Ising model on the hcp lattice, with J₁, J₁′, J₂, W and h

The infinite hcp lattice consists of the integer points (x, y, z) with x − y ≡ 0 mod 3 for even z and x − y ≡ 1 mod 3 for odd z, with metric R² = x² + xy + y² + 2z². Each site has a spin σ = ±1, and H = Σ J σᵢσⱼ + Σ W σᵢσⱼσₖ − Σ h σᵢ, counting each pair once, with couplings labelled by symmetry class. W acts on every image of the equilateral triangle (0,0,0), (1,1,0), (−1,2,0) (1 per site).

class | R² | example | pairs per site
1 | 3 | (0,0,0) to (1,1,0), Δz = 0 | 3
1′ | 3 | (0,0,0) to (1,0,1), Δz = ±1 | 3
2 | 6 | (0,0,0) to (0,2,1) | 3

Bound the ground-state energy per site, E₀, for (J₁, J₁′, J₂, W, h) = (3, 2, −1, 1, 22), (3, −3, −1, −1, 1), (12, 10, 4, −1, 92), (10, 11, 5, 3, 33) and (20, 15, 15, 8, 90).

With spatial averages M = ⟨σ⟩, C = ⟨σᵢσⱼ⟩ and T = ⟨σᵢσⱼσₖ⟩, the energy per site is E = 3J₁C₁ + 3J₁′C₁′ + 3J₂C₂ + WT − hM. An inequality that holds in every state of a small cluster can be averaged over all the cluster's symmetry images. That makes it a linear constraint on these moments in any configuration, periodic or not. Below, a, b, c, … are the values on a cluster's sites, in order, and brackets give the classes of their pairs. Each step adds a constraint that the last optimum violates, and minimizes E again. The steps were picked from a wider search, with the final certificate known.

For (3, 2, −1, 1, 22), E = −22M + 9C₁ + 6C₁′ − 3C₂ + T. Term by term, E ≥ −41 at the moments (M, C₁, C₁′, C₂, T) = (1, −1, −1, 1, −1).
On the pair a (0,0,0), b (1,1,0) [in class 1], L₁ = ⟨(1−a)(1−b)⟩ = 1 − 2M + C₁ ≥ 0. It was −2 at the last optimum; now linear programming gives E ≥ −23 at (1, 1, −1, 1, −1).
On (0,0,0), (1,0,1) [in class 1′], L₂ = ⟨(1−a)(1−b)⟩ = 1 − 2M + C₁′ ≥ 0. It was −2; now E ≥ −19 at (0, −1, −1, 1, −1).
On the equilateral triangle a (0,0,0), b (1,1,0), c (1,0,1) [ab in class 1; ac, bc in 1′], ⟨(a+b+c)²⟩ = 3 + 2C₁ + 4C₁′ ≥ 1, as the sum is odd, so L₃ = 1 + C₁ + 2C₁′ ≥ 0. It was −2; now E ≥ −49/3 at (1/3, −1/3, −1/3, 1, −1).
On the regular tetrahedron a (2,−1,0), b (0,0,0), c (1,1,0), d (1,0,1) [ab, ac, bc in 1; ad, bd, cd in 1′], ⟨(a+b+c+d−1)²⟩ = 5 − 8M + 6C₁ + 6C₁′ ≥ 1, so L₄ = 2 − 4M + 3C₁ + 3C₁′ ≥ 0. It was −4/3; now E ≥ −15 at (1/2, 0, 0, 1, −1).
On (0,0,0), (1,1,0), (−1,2,0), add these lines, whose means follow the arrows:
  −(a + b + c) → −3M
  −(ab + ac + bc) → −3C₁
  3abc → 3T
Over 2³ states the least sum is −3, so L₅ = 1 − M − C₁ + T ≥ 0. It was −1/2; now E ≥ −29/2 at (1/2, 0, 0, 1, −1/2).
The certificate is E + 29/2 = (47/8)L₁ + (15/8)L₂ + (11/8)L₄ + L₅ + 3(1 − C₂), in which no term is negative. From above, a search of periodic cells suggests σ = −1 only at (0,0,0), (0,2,1), with periods (0,0,2), (2,2,0), (−2,4,0) (8-site cell, D0₁₉ order). Per cell 12 of 24, 12 of 24 and 0 of 24 pairs are antiparallel, which matches the optimum, so E₀ = −29/2.
Relative to the ordering energy (a uniformly random configuration’s energy minus this one’s), 29/2, the gap went 183%, 59%, 31%, 13%, 3.4%, 0, and dropping one constraint reopens it to 54% (L₁), 17% (L₂), 13% (L₄) or 3.4% (L₅). For general couplings the multipliers are (6J₁ − 18J₁′ − W + 3h)/8 on L₁, (6J₁′ + 3h − 18J₁ − 9W)/8 on L₂, (6J₁ + 6J₁′ + 3W − h)/8 on L₄, W on L₅ and −3J₂ on (1 − C₂). Varying h alone, the proof holds for 17 ≤ h ≤ 33. Above 33 the structure is beaten by σ = +1 everywhere, with moments (1, 1, 1, 1, 1).

For (3, −3, −1, −1, 1), E = −M + 9C₁ − 9C₁′ − 3C₂ − T. With L₁ to L₅, E ≥ −22 at (0, −1, 1, 1, 1).
On the sites of L₃, (a+b−c)² ≥ 1 gives L₆ = 1 + C₁ − 2C₁′ ≥ 0. It was −2; now E ≥ −51/4 at (−1/4, −1, 0, 1, 1).
On (0,0,0), (1,1,0), (0,2,1) [ab in 1; bc in 1′; ac in 2], (a+b−c)² ≥ 1 gives L₇ = 1 + C₁ − C₁′ − C₂ ≥ 0. It was −1; now E ≥ −39/4 at (−1/4, −1, 0, 0, 1).
On (0,0,0), (1,1,0), (−1,2,0) [all pairs in class 1], (a+b+c)² ≥ 1 gives L₈ = 1 + 3C₁ ≥ 0. It was −2; now E ≥ −25/3 at (1/3, −1/3, 1/3, 1/3, 1).
On (0,0,0), (1,1,0), (−1,2,0) [all pairs in class 1; abc in T], L₉ = ⟨(1−a)(1−b)(1−c)⟩ = 1 − 3M + 3C₁ − T ≥ 0. It was −2; now E ≥ −23/3 at (−1/3, −1/3, 1/3, 1/3, 1).
On the sites of L₄, ⟨(a+b+c−d+1)²⟩ = 5 + 4M + 6C₁ − 6C₁′ ≥ 1, so L₁₀ = 2 + 2M + 3C₁ − 3C₁′ ≥ 0. It was −2/3; now E ≥ −51/7 at (−1/7, −1/7, 3/7, 3/7, 1).
On the tetrahedron a (0,0,0), b (1,1,0), c (−1,2,0), d (1,0,1), add:
  a + b + c − 2d → M
  ab + ac + bc → 3C₁
  −2(ad + bd) → −4C₁′
  −2cd → −2C₂
  −abc → −T
Over 2⁴ states the least sum is −3, so L₁₁ = 3 + M + 3C₁ − 4C₁′ − 2C₂ − T ≥ 0. It was −8/7; now E ≥ −7 at (0, −1/3, 1/3, 1/3, 0).
On a (0,0,0), b (1,1,0), c (−1,2,0), d (1,0,1), e (0,2,1) [ab, ac, bc, de in 1; ad, bd, be, ce in 1′; ae, cd in 2], ⟨(a+b+c−d−e)²⟩ = 5 + 8C₁ − 8C₁′ − 4C₂ ≥ 1, so L₁₂ = 1 + 2C₁ − 2C₁′ − C₂ ≥ 0. It was −2/3; now E ≥ −39/7 at (−1/7, −1/7, 3/7, −1/7, 1).
The certificate is E + 39/7 = (9/7)L₆ + (3/7)L₉ + (1/7)L₁₀ + 3L₁₂ + (4/7)(1 − T). Take σ = +1 only where 2x − 4y + 7z ≡ 0, 1, 2, 3, 6, 11 mod 14 (14-site cell). Per cell 24 of 42, 12 of 42 and 24 of 42 pairs are antiparallel, which matches the optimum, so E₀ = −39/7.
Relative to the ordering energy, 39/7, the gap went 295%, 129%, 75%, 50%, 38%, 31%, 26%, 0, and dropping one constraint reopens it to 18% (L₆), 14% (L₉), 1.7% (L₁₀) or 26% (L₁₂). The simpler choice of σ = +1 everywhere has moments (1, 1, 1, 1, 1), so the certificate's nonzero term is L₁₀ = 4, and it lies (1/7)·4 = 4/7 above the lower bound.

For (12, 10, 4, −1, 92), E = −92M + 36C₁ + 30C₁′ + 12C₂ − T. With L₁ to L₁₂, E ≥ −115/2 at (1/2, 0, 0, −1, −1/2).
On (0,0,0), (0,2,1) [in class 2], L₁₃ = ⟨(1−a)(1−b)⟩ = 1 − 2M + C₂ ≥ 0. It was −1; now E ≥ −91/2 at (1/2, 0, 0, 0, −1/2).
On the sites of L₁₂, ⟨(a+b+c+d+e−2)²⟩ = 9 − 20M + 8C₁ + 8C₁′ + 4C₂ ≥ 1, so L₁₄ = 2 − 5M + 2C₁ + 2C₁′ + C₂ ≥ 0. It was −1/2; now E ≥ −79/2 at (1/2, 0, 0, 1/2, −1/2).
On the regular octahedron a (0,0,0), b (1,1,0), c (−1,2,0), d (1,0,1), e (−1,1,1), f (0,2,1) [ab, ac, bc, de, df, ef in 1; ad, ae, bd, bf, ce, cf in 1′; af, be, cd in 2], ⟨(a+b+c+d+e+f−3)²⟩ = 15 − 36M + 12C₁ + 12C₁′ + 6C₂ ≥ 1, so L₁₅ = 7 − 18M + 6C₁ + 6C₁′ + 3C₂ ≥ 0. It was −1/2; now E ≥ −75/2 at (1/2, 0, 0, 2/3, −1/2).
The certificate is E + 75/2 = (9/8)L₂ + (13/8)L₄ + (33/16)L₅ + (49/16)L₉ + 4L₁₅. Take σ = −1 only where y + 2z ≡ 0 mod 4 (8-site cell). Per cell 12 of 24, 12 of 24 and 4 of 24 pairs are antiparallel, which matches the optimum, so E₀ = −75/2.
Relative to the ordering energy, 75/2, the gap went 53%, 21%, 5.3%, 0, and dropping one constraint reopens it to 0.80% (L₂), 5.8% (L₄), 4.0% (L₉) or 5.3% (L₁₅). Dropping just L₅ costs nothing. As T = −1/2 − (9/8)L₂ + (3/8)L₄ + (15/16)L₅ − (1/16)L₉, any configuration within ε of E₀ has −1/2 − ε ≤ T ≤ −1/2 + (5/11)ε.

For (10, 11, 5, 3, 33), E = −33M + 30C₁ + 33C₁′ + 15C₂ + 3T. With L₁ to L₁₅, E ≥ −184/5 at (−1/15, −1/3, −1/3, −1, −1).
On the sites of L₁₅, ⟨(a+b+c+d+e+f−1)²⟩ = 7 − 12M + 12C₁ + 12C₁′ + 6C₂ ≥ 1, so L₁₆ = 1 − 2M + 2C₁ + 2C₁′ + C₂ ≥ 0. It was −6/5; now E ≥ −216/11 at (1/11, −1/11, −5/11, 3/11, −1).
On the regular octahedron a (0,0,0), b (1,1,0), c (−1,2,0), d (1,0,1), e (−1,1,1), f (0,2,1), add:
  ab + ac + bc + de + df + ef → 6C₁
  ad + ae + bd + bf + ce + cf → 6C₁′
  af + be + cd → 3C₂
  abc + def → 2T
Over 2⁶ states the least sum is −3, so L₁₇ = 3 + 6C₁ + 6C₁′ + 3C₂ + 2T ≥ 0. It was −16/11; now E ≥ −96/5 at (1/5, 1/5, −3/5, 1/5, −3/5).
On a (2,−1,0), b (0,0,0), c (3,0,0), d (1,1,0), e (−1,2,0), f (2,2,0), g (0,3,0), k (1,0,1), l (2,1,1), m (0,2,1), add:
  −(a + b + c + e + f + g) − 2(k + l + m) − 7d → −19M
  2(ab + cf + eg) + ad + bd + cd + de + df + dg − (ac + be + fg) → 9C₁
  2(ak + bk + cl + dk + dl + dm + em + fl + gm) → 18C₁′
  acd + bde + dfg → 3T
Over 2¹⁰ states the least sum is −13, so L₁₈ = 13 − 19M + 9C₁ + 18C₁′ + 3T ≥ 0. It was −8/5; now E ≥ −19 at (1/4, 0, −1/3, 1/6, −3/4).
The certificate is E + 19 = (1/4)L₄ + (15/8)L₅ + (111/8)L₁₆ + (3/8)L₁₇ + (1/8)L₁₈. Take σ = −1 only where 4x − y ≡ 0, 3, 7, 10, 16, 18 mod 24 (16-site cell). Per cell 24 of 48, 32 of 48 and 20 of 48 pairs are antiparallel, which matches the optimum, so E₀ = −19.
Relative to the ordering energy, 19, the gap went 94%, 3.3%, 1.1%, 0, and dropping one constraint reopens it to 0.58% (L₄), 5.3% (L₅), 37% (L₁₆), 3.0% (L₁₇) or 1.1% (L₁₈). The simpler choice of σ = −1 only where x + y ≡ 0 mod 3 (6-site cell) has moments (1/3, −1/3, 1/9, 1/9, −1), so the certificate's nonzero term is L₁₈ = 8/3, and it lies (1/8)·(8/3) = 1/3 above the lower bound.

For (20, 15, 15, 8, 90), E = −90M + 60C₁ + 45C₁′ + 45C₂ + 8T. With L₁ to L₁₈, E ≥ −58 at (1/3, −1/3, 1/3, −1/3, −1).
On a (1,−2,0), b (2,−1,0), c (0,0,0), d (3,0,0), e (1,1,0), f (4,1,0), g (−1,2,0), k (2,2,0), l (0,3,0), m (−2,4,0), o (1,0,1), p (2,1,1), r (0,2,1), add:
  −e − 2(b + c + d + g + k + l) − 5(o + p + r) → −28M
  2(op + or + pr) + bc + bd + be + ce + cg + de + dk + eg + ek + el + gl + kl → 18C₁
  bo + co + dp + gr + kp + lr → 6C₁′
  2(bp + cr + do + go + kr + lp) + ao + fp + mr → 15C₂
  abc + bde + ceg + dfk + ekl + glm → 6T
Over 2¹³ states the least sum is −19, so L₁₉ = 19 − 28M + 18C₁ + 6C₁′ + 15C₂ + 6T ≥ 0. It was −16/3; now E ≥ −1382/27 at (1/3, −1/27, 1/27, −1/3, −19/27).
On a cluster of 16 sites, optimized weights (not listed), checked on all 2¹⁶ states, give L₂₀ = 28 − 52M + 27C₁ + 18C₁′ + 21C₂ + 6T ≥ 0. It was −8/9; now E ≥ −51 at (1/4, 0, 0, −1/2, −3/4).
On the sites of L₁₉, add:
  e − 6(b + c + d + g + k + l) − 15(o + p + r) → −80M
  6(op + or + pr) + 3(bd + cg + kl) + bc + be + ce + de + dk + eg + ek + el + gl → 36C₁
  3(bo + co + dp + gr + kp + lr) → 18C₁′
  6(bp + cr + do + go + kr + lp) + 3(ao + fp + mr) → 45C₂
  3(abc + bde + ceg + dfk + ekl + glm) → 18T
Over 2¹³ states the least sum is −55, so L₂₁ = 55 − 80M + 36C₁ + 18C₁′ + 45C₂ + 18T ≥ 0. It was −1; now E ≥ −2906/57 at (5/19, −1/19, 1/19, −9/19, −37/57).
The certificate is E + 2906/57 = (13/2)L₁₃ + (651/38)L₁₆ + (20/19)L₁₉ + (13/57)L₂₀ + (1/57)L₂₁. Take σ = −1 only at (0,0,0), (2,2,0), (3,3,0), (1,4,0), (1,0,1), (−1,1,1), (2,1,1), (0,5,1), with periods (0,0,2), (4,−2,0), (1,7,0) (20-site cell). Per cell 32 of 60, 28 of 60 and 48 of 60 pairs are antiparallel, and the moments are (1/5, −1/15, 1/15, −3/5, −3/5), so −2906/57 ≤ E₀ ≤ −254/5. The gap, (13/57)·(4/5) = 52/285, comes from L₂₀ = 4/5. The search did not close it.
Relative to the ordering energy, 254/5, the gap went 14%, 0.76%, 0.39%, 0.36%, and dropping one constraint widens it to 6.3% (L₁₃), 10% (L₁₆), 2.8% (L₁₉), 0.76% (L₂₀) or 0.39% (L₂₁). The simpler choice of σ = −1 only where x + y + z ≡ 0 mod 2 (4-site cell) has moments (0, −1/3, 1/3, −1, 0), so the certificate's nonzero terms are L₂₀ = 4 and L₂₁ = 4, and it lies (13/57)·4 + (1/57)·4 = 56/57 above the lower bound.

The searches whose results were kept took 6 s.